The transverse-field Ising model on a polyhedron of 3 triangles, 3 quadrilaterals and 1 pentagon, at Γ = 4

With Pauli matrices on 8 sites, H = C − Γ Σ Xᵢ and C = Σ J ZᵢZⱼ over 13 bonds:
J = 1 on 1–2, 1–5, 1–8, 2–3, 2–7, 3–4, 3–7, 4–5, 4–7, 5–6, 6–7, 6–8, 7–8
Bound the lowest energy E₀.

Bounds are rounded outwards (lower ones down, upper ones up), and the values g(b) are rounded down before they are summed. Errors come from the printed bounds.

C is least, −7, in 10 configurations, such as {1,2,4,6} down, which frustrates 1–2, 3–7, 7–8. So −7 − 8×4 = −39 ≤ E₀ ≤ −32, the energy with every X = 1. Give each site half of its bonds' energy, of size at most ½Σ|J|. Xᵢ anticommutes with that, so E₀ ≥ −7×√(4² + 1.5²) − √(4² + 2.5²) ≥ −34.622.

No off-diagonal element is positive, so E₀ ≥ min Hψ/ψ over configurations, for any ψ > 0 (Barta). Take ψ = r^(C/2) with r = 0.893. If flipping site i raises C by 2bᵢ, then Hψ/ψ = Σ g(bᵢ) with g(b) = −b/2 − 4×0.893ᵇ, which is at least −4.772 at b = 5, −4.349 at 3, −4.072 at 1, −3.98 at −1, −4.118 at −3, −4.544 at −5. The worst configuration at each value of C:
C | configurations | down spins of the worst | Hψ/ψ
−7 | 10 | {1,2,4,6} | 3g(3) + 5g(1) ≥ −33.407
−5 | 26 | {1,4,6} | 4g(3) + g(1) + 3g(−1) ≥ −33.408
−3 | 36 | {1,7} | g(5) + g(3) + 2g(1) + 4g(−1) ≥ −33.185
−1 | 58 | {1,2,4} | g(3) + 4g(1) + 2g(−1) + g(−3) ≥ −32.715
1 | 62 | {1,6} | 2g(3) + 2g(1) + g(−1) + 3g(−3) ≥ −33.176
3 | 30 | {7} | g(5) + 5g(−1) + 2g(−3) ≥ −32.908
5 | 18 | {1,5} | 2g(1) + 4g(−1) + g(−3) + g(−5) ≥ −32.726
7 | 14 | {1} | g(3) + 3g(−1) + 3g(−3) + g(−5) ≥ −33.187
13 | 2 | {} | 7g(−3) + g(−5) ≥ −33.37
So Barta's bound is E₀ ≥ −33.408.

The eigenvector certifies −32.76430 ≤ E₀ ≤ −32.76429. It has mean X ≈ 0.98, and weight ≈ 0.087 on the 10 minima of C. Optimized Barta and Rayleigh bounds, with sizes counted after symmetry, and errors from that upper end relative to the 0.76429 that it gains below −32:
  log ψ ∝ C (1 parameter): −33.399 (83%) and −32.7579 (0.84%)
  a weight per bond (8 parameters): −33.274 (67%) and −32.7593 (0.65%)
  + ZᵢZⱼ at distance 2 (16 parameters): −32.798 (4.4%) and −32.76427 (<0.01%)
  + any function of each bᵢ (23 parameters): −32.7717 (0.97%) and −32.76429 (<0.01%)
Minimizing ⟨H⟩ subject only to ⟨O†O⟩ ≥ 0 needs no enumeration. It gives −32.778 (1.8%; 53 moments) with O spanned by 1 and single Paulis, −32.778 (1.8%; 118 moments) with bond ZZ too and −32.76440 (0.014%; 711 moments, 0.5 s) with all bond strings.

The two simple lower bounds at other fields, each retuned, with wC shared out among the sites and the rest bounded by C's minimum:
Γ | w | anticommutation ≥ | r | Barta ≥ | E₀ ≤
0.25 | 0.1 | −8.70 | 0.51 | −7.74 | −7.33
1 | 0.4 | −13.78 | 0.714 | −11.67 | −10.70
3 | 1 | −27.39 | 0.8642 | −25.78 | −25.00
10 | 1 | −81.10 | 0.953 | −80.64 | −80.31